Band bottom of a hexagonal array of antidots with plane group p6

A particle in the infinite continuum has H = −∇²/(4π²) + V. The cell is spanned by two unit vectors 120° apart. With centres in fractional coordinates, V = 6 in discs of radius 0.1 centred at (0.15, 1/2), (0.35, 0.85), (1/2, 0.35), (1/2, 0.65), (0.65, 0.15) and (0.85, 1/2); and V = 0 elsewhere. Bound its least energy E₀.

Bounds are rounded outwards (lower ones down, upper ones up), and each term in a sum's upper bound is rounded up. Percentage widths come from the printed numbers.

The discs fill f = 6×π×0.1²/(√3/2) ≈ 0.217656 of the cell. So ⟨V⟩ ≈ 1.3059, its variance is σ² ≈ 6.130, and 0 ≤ E₀ ≤ 1.306. Wave vectors are listed in the reciprocal basis, so exp(2πi G·r) is periodic for integers G = (h, j), and |G|² = (4/3)[h² + hj + j²]. The ground state is periodic, and every wave but the constant has kinetic energy t = |G|² ≥ 4/3. Temple's bound is ⟨V⟩ − σ²/(4/3 − ⟨V⟩) ≥ −223, no better than min V. Capping all those t at 4/3 lowers H to 4/3 + V minus 4/3 times the projector on the constant. So E is a lower bound if 4/3 + V − E is positive, with harmonic mean at least 4/3. At E = 0.245 that mean is 1/(0.217656/(4/3 + 5.755) + 0.782344/(4/3 − 0.245)) ≈ 1.3341.

The Fourier coefficients are V(G) = V f F S, where F = 2J₁(x)/x at x = 2π|G| × radius, and S is the mean of exp(−2πi G·r) over the centres. Let w sum |V(G)|² over a set of equivalent G, so that by Parseval the w total σ². Off the constant, H ≥ t, so by the Schur complement any E below 4/3 with Σ w/(t − E) ≤ ⟨V⟩ − E is a lower bound. Try E = 0.085, with F and w calculated from unrounded values:

G | count | t | x | F | S | w | w/(t − 0.085) ≤
(1, 0) | 6 | 4/3 | 0.73 | 0.936 | −0.333 | 0.9953 | 0.7974
(1, 1) | 6 | 4 | 1.26 | 0.815 | 0.103 | 0.0721 | 0.0185
(2, 0) | 6 | 16/3 | 1.45 | 0.759 | 0.127 | 0.09554 | 0.0183
(1, 2) | 6 | 28/3 | 1.92 | 0.605 | 0.616 | 1.421 | 0.1537
(2, 1) | 6 | 28/3 | 1.92 | 0.605 | −0.410 | 0.6293 | 0.0681
(3, 0) | 6 | 12 | 2.18 | 0.514 | −0.333 | 0.300 | 0.0252
(2, 2) | 6 | 16 | 2.51 | 0.393 | −0.476 | 0.3575 | 0.0225
(1, 3) | 6 | 52/3 | 2.62 | 0.357 | −0.243 | 0.0770 | 0.0045
(3, 1) | 6 | 52/3 | 2.62 | 0.357 | 0.783 | 0.7968 | 0.0462

The remaining 1.3855, or 23% of σ², has t ≥ 64/3 and adds at most 0.0653. The total, 1.2197, is under ⟨V⟩ − E ≥ 1.2209, so E₀ ≥ 0.085, which is worse than 0.245.

Now keep all waves below t = Λ, and write [g] for a function's matrix in them. Schur's bound subtracts ([V²] − [V]²)/(Λ − E) from [V]. Capping the kinetic energy at Λ replaces [V] by [1/(Λ + V − E)]⁻¹ − Λ + E, since a positive g is at least [1/g]⁻¹. Either way, E is a lower bound if t plus that matrix has no eigenvalue below E.

waves | Λ | Ritz (upper) | Schur | capped | width/(⟨V⟩ − E₀) | time
1 | 4/3 | 1.31 | −1.16 | 0.24 | 148% | 4 ms
7 | 4 | 0.66 | 0.01 | 0.44 | 30% | 4 ms
19 | 28/3 | 0.65 | 0.48 | 0.54 | 15% | 6 ms
73 | 28 | 0.588 | 0.573 | 0.575 | 1.8% | 14 ms
199 | 76 | 0.5846 | 0.5815 | 0.5816 | 0.42% | 76 ms
595 | 676/3 | 0.58379 | 0.58321 | 0.58322 | 0.079% | 1.1 s

So 0.58322 ≤ E₀ ≤ 0.58379. From 73 waves on, the width falls about as Λ^−1.5. The Ritz state has kinetic energy 0.37, and 3.5% of its weight in the discs, which fill 22%.

Second-order perturbation theory has Σw/t ≈ 0.7465 + 0.0180 + 0.0179 + 0.1523 + 0.0674 + 0.0250 + 0.0223 + 0.0044 + 0.0460, plus at most 0.0650. Its energy, in [0.141, 0.207], is provably too low.

At other strengths:

V scaled by | ⟨V⟩ | capped, one wave | E₀ from 199 waves
−1 | −1.306 | −5.014 | [−2.379, −2.357]
0.25 | 0.326 | 0.163 | [0.2614, 0.2620]
1 | 1.306 | 0.245 | [0.5816, 0.5846]
4 | 5.224 | 0.277 | [0.7820, 0.7914]